Ground-state bootstrap of a double well coupled to a harmonic mode

On the whole of ℝ², with ħ = 1, H = ½(p_x² + p_y²) + V and
  V = (x² − 2)² − x + 0.5(y − x)².
Bound the ground energy E₀ on both sides.

Bounds, including derived ones, are rounded outwards (lower ones down, upper ones up). Widths, growth factors and percentages come from the printed numbers, and keep two significant digits.

Expanded, V = x⁴ − 3.5x² − xy + 0.5y² − x + 4. The partial derivatives of V are
  V_x = 4x³ − 7x − y − 1
  V_y = −x + y
Stationarity, ⟨[H, O]⟩ = 0, gives
  O = xp_x: ⟨p_x²⟩ = 4⟨x⁴⟩ − 7⟨x²⟩ − ⟨xy⟩ − ⟨x⟩
  O = yp_y: ⟨p_y²⟩ = −⟨xy⟩ + ⟨y²⟩
  O = p_x: 4⟨x³⟩ − 7⟨x⟩ − ⟨y⟩ − 1 = 0
  O = p_y: −⟨x⟩ + ⟨y⟩ = 0
So E₀ = ⟨ε⟩, with ε = 3x⁴ − 7x² − 2xy + y² − 1.5x + 4.

Every state has ⟨O†O⟩ ≥ 0, and the ground state also has ⟨O†[H, O]⟩ ≥ 0, as O cannot lower its energy. For O = ∂_x + W, with a polynomial W, these are ⟨P⟩ ≥ 0 and ⟨N⟩ ≥ 0, where
  P = xV_x + W² − W_x, N = ½V_xx − 2WV_x + 0.5|∇W|², and likewise in the other variables.

From below:
  O = ∂_x − 2 + 0.65x − 0.62y + 0.98x²: P₁ = 4.9604x⁴ + 1.274x³ − 1.2152x²y − 10.4975x² − 1.806xy + 0.3844y² − 5.56x + 2.48y + 3.35
  O = ∂_y − 1.6 − 0.74x + 0.75y + 0.81x²: P₂ = 0.6561x⁴ − 1.1988x³ + 1.215x²y − 2.0444x² − 2.11xy + 1.5625y² + 2.368x − 2.4y + 1.81
  ε − 0.5P₁ − 0.5P₂ = 0.19175x⁴ − 0.0376x³ + 0.0001x²y − 0.72905x² − 0.042xy + 0.02655y² + 0.096x − 0.04y + 1.42
This equals 0.65 + vᵀGv, where the positive pivots of G's Gaussian elimination show that it is a sum of squares:
  v = (y, x², x, 1), G = [0.02655, 0.00005, −0.021, −0.02; 0.00005, 0.19175, −0.0188, −0.376; −0.021, −0.0188, 0.02295, 0.048; −0.02, −0.376, 0.048, 0.77], pivots ≈ 0.027, 0.19, 0.0045, 0.013
Hence E₀ ≥ 0.65.

From above:
  O = ∂_x + 0.883 + 2.17x − 0.537y + 0.413x² + 0.072x³: P₃ = 0.005184x⁶ + 0.059472x⁵ + 4.483049x⁴ − 0.077328x³y + 1.919572x³ − 0.443562x²y − 1.777742x² − 3.33058xy + 0.288369y² + 2.00622x − 0.948342y − 1.390311
  O = ∂_x + 1.7x − 0.274y − 0.001x² + 0.035x³: N₄ = −0.28x⁶ + 0.008x⁵ − 13.1044875x⁴ + 2.262x³y + 0.05579x³ − 0.002x²y + 29.976502x² − 0.436xy − 0.548y² + 3.3966x − 0.548y − 2.017462
  O = ∂_y − 0.168 − 2.25x + 0.923y + 0.02x² + 0.675x³: P₅ = 0.455625x⁶ + 0.027x⁵ − 3.0371x⁴ + 1.24605x³y − 0.3168x³ + 0.03692x²y + 5.05578x² − 5.1535xy + 1.851929y² + 0.756x − 0.310128y − 0.894776
  O = ∂_y − 0.276x + 0.96y − 0.036x² − 0.019x³: N₆ = −0.0363755x⁴ + 0.038x³y − 0.067896x³ + 0.072x²y − 0.533676x² + 2.472xy − 1.92y² + 0.019872x + 0.998888
  −ε − 0.014P₃ − 0.24N₄ − 0.002P₅ − 1.2N₆ + 0.76V_y = 0.066216174x⁶ − 0.002806608x⁵ + 0.132039114x⁴ − 0.589889508x³y + 0.041845192x³ − 0.079783972x²y + 0.460827548x² − 0.80482488xy + 1.427778976y² − 0.12862948x + 0.905417044y − 4.693220814
This equals −5 + vᵀGv:
  v = (x³, y, x², x, 1), G = [0.066216174, −0.294944754, −0.001403304, 0.045, −0.098; −0.294944754, 1.427778976, −0.039891986, −0.40241244, 0.452708522; −0.001403304, −0.039891986, 0.042039114, 0.118922596, −0.008; 0.045, −0.40241244, 0.118922596, 0.476827548, −0.06431474; −0.098, 0.452708522, −0.008, −0.06431474, 0.306779186], pivots ≈ 0.066, 0.11, 0.023, 0.026, 0.11
Hence E₀ ≤ 5.

Give weight 1 to x and weight 2 to y and each momentum. Both conditions, for all O up to a total weight, and stationarity, for products of two such O, form a semidefinite program in the moments. Its least and greatest ⟨H⟩ bound E₀, and its duals are checked exactly. The width between the bounds is relative to the zero-point energy, E₀ − min V ≈ 2.56.

constraints | free moments | lower | upper | width | seconds
⟨V⟩ with position moments only | 8 | −1.4442 | none | — | 0.01
weight 2, without ⟨O†[H, O]⟩ ≥ 0 | 6 | 0.70 | none | — | 0.02
weight 2 (6 operators) | 7 | 0.70 | 4.00 | 1.3 | 0.02
weight 3 (10 operators) | 15 | 1.096 | 3.74 | 1.0 | 0.04
weight 4 (20 operators) | 24 | 1.1129374 | 1.34 | 0.089 | 0.1
weight 5 (30 operators) | 42 | 1.11294349 | 1.112961 | 6.8×10⁻⁶ | 0.5
weight 6 (50 operators) | 55 | 1.11294374 | 1.11294376 | 7.8×10⁻⁹ | 2

Trial states give E₀ ≤ 1.128 (Hartree product) and E₀ ≤ 1.11294376 (44 oscillator states a variable). The bootstrap's upper bound passes the first at weight 5.

With constraints left out at weight 5, each bound's distance from the opposite end of the best interval, [1.11294374, 1.11294376], grows by the factor in brackets:

restriction | lower | upper
no product of two momenta | 1.1129384 (×20) | 3.37 (×1.3×10⁵)
⟨O†O⟩ only without momenta | 1.1129410 (×10) | 1.1163 (×190)
⟨O†[H, O]⟩ ≥ 0 only to weight 4, stationarity kept | 1.1129374 (×24) | 1.34 (×13000)
no O of weight 5 acts on x | 1.1129374 (×24) | 1.34 (×13000)
no O of weight 5 acts on y | 1.1129426 (×4.3) | 1.1148 (×110)

The same constraints bound other means. The further columns are uncertified.

mean of | certified at weight 5 | a loose optimum at weight 2, without ⟨O†[H, O]⟩ ≥ 0 | Hartree product state
x | [1.33769, 1.33772] | 0.063 | 1.34
y | [1.33769, 1.33772] | 0.063 | 1.34
x² | [1.92590, 1.92593] | 2.00 | 1.93
y² | [2.30817, 2.30822] | 2.06 | 2.30
xy | [1.81980, 1.81983] | 1.68 | 1.80
x⁴ | [4.64408, 4.64414] | 4.04 | 4.65
p_x² | [1.93750, 1.93757] | 0.39 | 1.95

The covariance of x and y is in [0.03030, 0.03042], so they are correlated. A Gaussian with variances 0.12 and 0.5, centred at (1.3, 1.3), gives E₀ ≤ 1.1778, above the best upper bound by 2.5% of the zero-point energy. The harmonic approximation min V + ½Σω, with min V ≈ −1.444 and ω ≈ 0.97, 4.37, gives 1.226, which is provably too high.